The total spin of the ground state of a Heisenberg magnet on a triangular prism

Site i has spin sᵢ and spin vector Sᵢ (ħ = 1). How large can the total spin of a ground state be, and how much does a larger spin cost?
  H = S₁·S₂ + S₁·S₃ + 2S₁·S₄ + 2S₂·S₃ + 2S₂·S₅ + 2S₃·S₆ + S₄·S₅ + 2S₄·S₆ + S₅·S₆, with all spins 1/2

Bounds are rounded outwards (lower ones down, upper ones up). Percentages come from the rounded numbers as printed.

First take 2a + 3b + 2c, where a = (1,3)(2,5)(4,6), b = (1,4)(2,5)(3,6), c = (1,4)(2,3)(5,6) are products of singlets (↑↓ − ↓↑)/√2. Between two of them, Sᵢ·Sⱼ is −3/4 or 3/4 times the overlap if their bonds link i to j in an odd or even number of steps, and otherwise 0. So
  ⟨a|H|a⟩ = (3/4)(−1 − 2 − 2) = −15/4
  ⟨a|b⟩ = 1/2, ⟨a|H|b⟩ = (3/8)(−1 − 2 − 2 − 2 − 2) = −27/8
  ⟨a|c⟩ = 1/4, ⟨a|H|c⟩ = (3/16)(1 − 1 − 2 − 2 − 2 − 2 + 1 − 2 − 1) = −15/8
  ⟨b|H|b⟩ = (3/4)(−2 − 2 − 2) = −9/2
  ⟨b|c⟩ = 1/2, ⟨b|H|c⟩ = (3/8)(−2 − 2 − 2 − 2 − 1) = −27/8
  ⟨c|H|c⟩ = (3/4)(−2 − 2 − 1) = −15/4
and ⟨H⟩ = [4·(−15/4) + 12·(−27/8) + 8·(−15/8) + 9·(−9/2) + 12·(−27/8) + 4·(−15/4)]/[4 + 12·(1/2) + 8·(1/4) + 9 + 12·(1/2) + 4] = −333/62 ≤ −5.3709.

If the spins of two groups of sites add up to p ≥ q, the scalar product of their spin vectors is at least −q(p + 1). Over all pairs of a group with total spin S, Σ Sᵢ·Sⱼ = [S(S+1) − Σ sᵢ(sᵢ+1)]/2. Two groups of sites whose spins add up to p and q have, at total spin S, a scalar product of at least [S(S+1) − p(p+1) − q(q+1)]/2. When a block's field μ equals one of its allowed values of S, S(S+1)/2 − μS is least there. A multiplet of spin 1 or more has a member with Σᵢ Sᵢᶻ ≥ 1. On it, write H as the sum of the left sides in
  (2/3)S₂·(S₃ + S₅) ≥ −(2/3)·(1/2)·2 = −2/3
  (1/3)S₃·(S₂ + S₆) ≥ −(1/3)·(1/2)·2 = −1/3
  (2/3)S₄·(S₁ + S₆) ≥ −2/3
  (1/3)S₆·(S₃ + S₄) ≥ −1/3
  (2/3)[(S₁ + S₅)·(S₂ + S₄) − (S₁ + S₂ + S₄ + S₅)ᶻ] ≥ (2/3)[(2 − 2·2)/2 − 1] = −4/3
  (2/3)[(S₁ + S₆)·(S₃ + S₄) − (S₁ + S₃ + S₄ + S₆)ᶻ] ≥ −4/3
  (2/3)[(S₂ + S₆)·(S₃ + S₅) − (S₂ + S₃ + S₅ + S₆)ᶻ] ≥ −4/3
  (1/3)[S₁·S₂ + S₁·S₃ + S₂·S₃] ≥ (1/3)(3/4 − 3·(3/4))/2 = −1/4
  (1/3)[S₄·S₅ + S₄·S₆ + S₅·S₆] ≥ −1/4
  (4/3)Σᵢ Sᵢᶻ ≥ 4/3
The shared terms add up: 2/3 + 1/3 + 2/3 + 1/3 = 2 for S₂·S₃, S₄·S₆; 2/3 + 2/3 + 2/3 = 2 for S₂·S₅, S₁·S₄; 1/3 + 1/3 + 2/3 + 2/3 = 2 for S₃·S₆; 2/3 + 1/3 = 1 for S₁·S₂, S₄·S₅, S₁·S₃, S₅·S₆; −2/3 − 2/3 + 4/3 = 0 for S₁ᶻ, S₅ᶻ, S₂ᶻ, S₄ᶻ, S₆ᶻ, S₃ᶻ. So its energy is at least −31/6 ≥ −5.1667.

Every ground state therefore has spin 0, and reaching spin 1 costs at least −31/6 + 333/62 = 19/93 ≥ 0.2043. Numerically (uncertified) the two energies are −5.406 and −3.922, so that is 14% of the true cost.